Certifying the spin gap of 3-aminoacrolein in the Hubbard model

The molecule is C₃H₅NO, with the SMILES NC=CC=O. Its five heavy atoms, numbered in that order, have one π orbital each, and the four bonds are 1–2–3–4–5. The Hamiltonian is H = −t Σ hᵢⱼ + Σ εᵢnᵢ + U Σ nᵢ↑nᵢ↓, where hᵢⱼ = Σσ (c†ᵢσ cⱼσ + h.c.) hops along a bond. Here t = 1 and U = 3, so energies are in units of t. The site energy εᵢ is −3 on nitrogen 1, −1 on oxygen 5, and 0 elsewhere.

For six π electrons in this finite lattice model, E(S) is the lowest energy with total spin S. Which spin lies lowest, and by how much?

Bounds are rounded outwards (lower ones down, upper ones up). Gaps and percentages come from the rounded numbers.

The Hückel levels are −3.333, −1.850, −0.867, 0.474 and 1.577, so six free electrons close a shell below a gap of 1.341. Atom by atom, the frontier orbitals are (0.22, −0.47, −0.63, −0.08, 0.57) at −0.867 and (0.19, −0.65, 0.12, 0.60, −0.41) at 0.474.

S | multiplets | free electrons | E(S) ≤ (numerical eigenvector)
0 | 50 | −12.10 | −6.753
1 | 45 | −10.76 | −6.070
2 | 5 | −7.33 | −4.333

The trial states suggest Δ = E(1) − E(0) ≈ 0.683, but a positive lower bound on Δ needs a lower bound on E(1) above −6.753. We minimize ⟨H⟩ over moments for which ⟨A†B⟩ is a positive semidefinite matrix, and verify the dual solution in interval arithmetic. The sector enters as ⟨A†Z⟩ = 0 for Z = Σnᵢ − 6 and the total Sᶻ − S and S⁺, which annihilate a multiplet's top state. Operators that lead to an impossible sector are set to annihilate the state. Rung 0 draws A and B from 1, cᵢσ, nᵢ, nᵢ↑nᵢ↓, cᵢ↑cᵢ↓ and the spins Sᵢ, and each later rung adds a family, all together with adjoints, spin-rotated images and i ↔ j.

rung | added | moments | seconds | E(0) ≥ | E(1) ≥ | Δ ≥ | Δ ≤
0 | – | 80 and 145 | 0.1 | −8.809 | −7.632 | −0.879 | 2.739
1 | nᵢ↓cᵢ↑ on the 5 atoms | 110 and 205 | 0.2 | −6.968 | −6.251 | 0.502 | 0.898
2 | Sᶻᵢcⱼ↑ + S⁻ᵢcⱼ↓ on the 4 bonds | 179 and 352 | 0.3 | −6.796 | −6.107 | 0.646 | 0.726
3 | Sᶻᵢcₖ↑ + S⁻ᵢcₖ↓ on the 3 pairs i, k two bonds apart | 246 and 519 | 0.7 | −6.776 | −6.093 | 0.660 | 0.706
4 | c†ᵢσ cⱼσ′ and cᵢσ cⱼσ′ on the 4 bonds | 302 and 666 | 1.1 | −6.773 | −6.085 | 0.668 | 0.703
5 | nᵢcⱼ↑ on the 4 bonds | 399 and 870 | 2.2 | −6.766 | −6.074 | 0.679 | 0.696
6 | c†ⱼ↓cᵢ↑cᵢ↓ on the 4 bonds | 522 and 1120 | 3.4 | −6.757 | −6.072 | 0.681 | 0.687

Rung 1 is the first to prove Δ > 0, and the last bracket is 0.88% as wide as the expected gap. For the other spins, a certified diagonalization gives E(2) ≥ −4.334. So the ground state is a singlet, and these bounds put every other spin at least 0.681 higher. Here the sectors are small enough for verified Cholesky factorizations of H − E. With the numerical eigenvectors they give −6.7537 ≤ E(0) ≤ −6.7536 and −6.0705 ≤ E(1) ≤ −6.0704, so 0.6831 ≤ Δ ≤ 0.6833. The differences of each rung's two lower bounds, 0.717, 0.689, 0.683, 0.688, 0.692 and 0.685 from rung 1 on, are only estimates. At rung 6, a rotation-invariant mixture with only ⟨S²⟩ ≥ 2 has 522 moments and gives E(1) ≥ −6.310, a loss of 0.238. Keeping Sᶻ = 1 but dropping the condition on S⁺ gives −6.072, with no loss at these digits.

Some uncertified moments at rung 6, beside the trial states', are:

moment | S = 0, optimum | S = 0, trial | S = 1, optimum | S = 1, trial
⟨Sᶻ₁⟩ | 0.000 | 0.000 | 0.048 | 0.048
⟨Sᶻ₂⟩ | 0.000 | 0.000 | 0.363 | 0.363
⟨Sᶻ₃⟩ | 0.000 | 0.000 | 0.131 | 0.131
⟨Sᶻ₄⟩ | 0.000 | 0.000 | 0.081 | 0.081
⟨Sᶻ₅⟩ | 0.000 | 0.000 | 0.377 | 0.377
⟨h₁₂⟩ | 0.673 | 0.671 | 0.628 | 0.628
⟨h₂₃⟩ | 1.432 | 1.435 | 0.673 | 0.672
⟨h₃₄⟩ | 0.840 | 0.833 | 1.301 | 1.302
⟨h₄₅⟩ | 1.485 | 1.491 | 0.797 | 0.796
electrons per orbital at −1.850 | 1.849 | 1.850 | 1.766 | 1.766
electrons per orbital at −0.867 | 1.767 | 1.766 | 1.106 | 1.106
electrons per orbital at 0.474 | 0.277 | 0.276 | 0.964 | 0.964
electrons per orbital at 1.577 | 0.124 | 0.124 | 0.173 | 0.173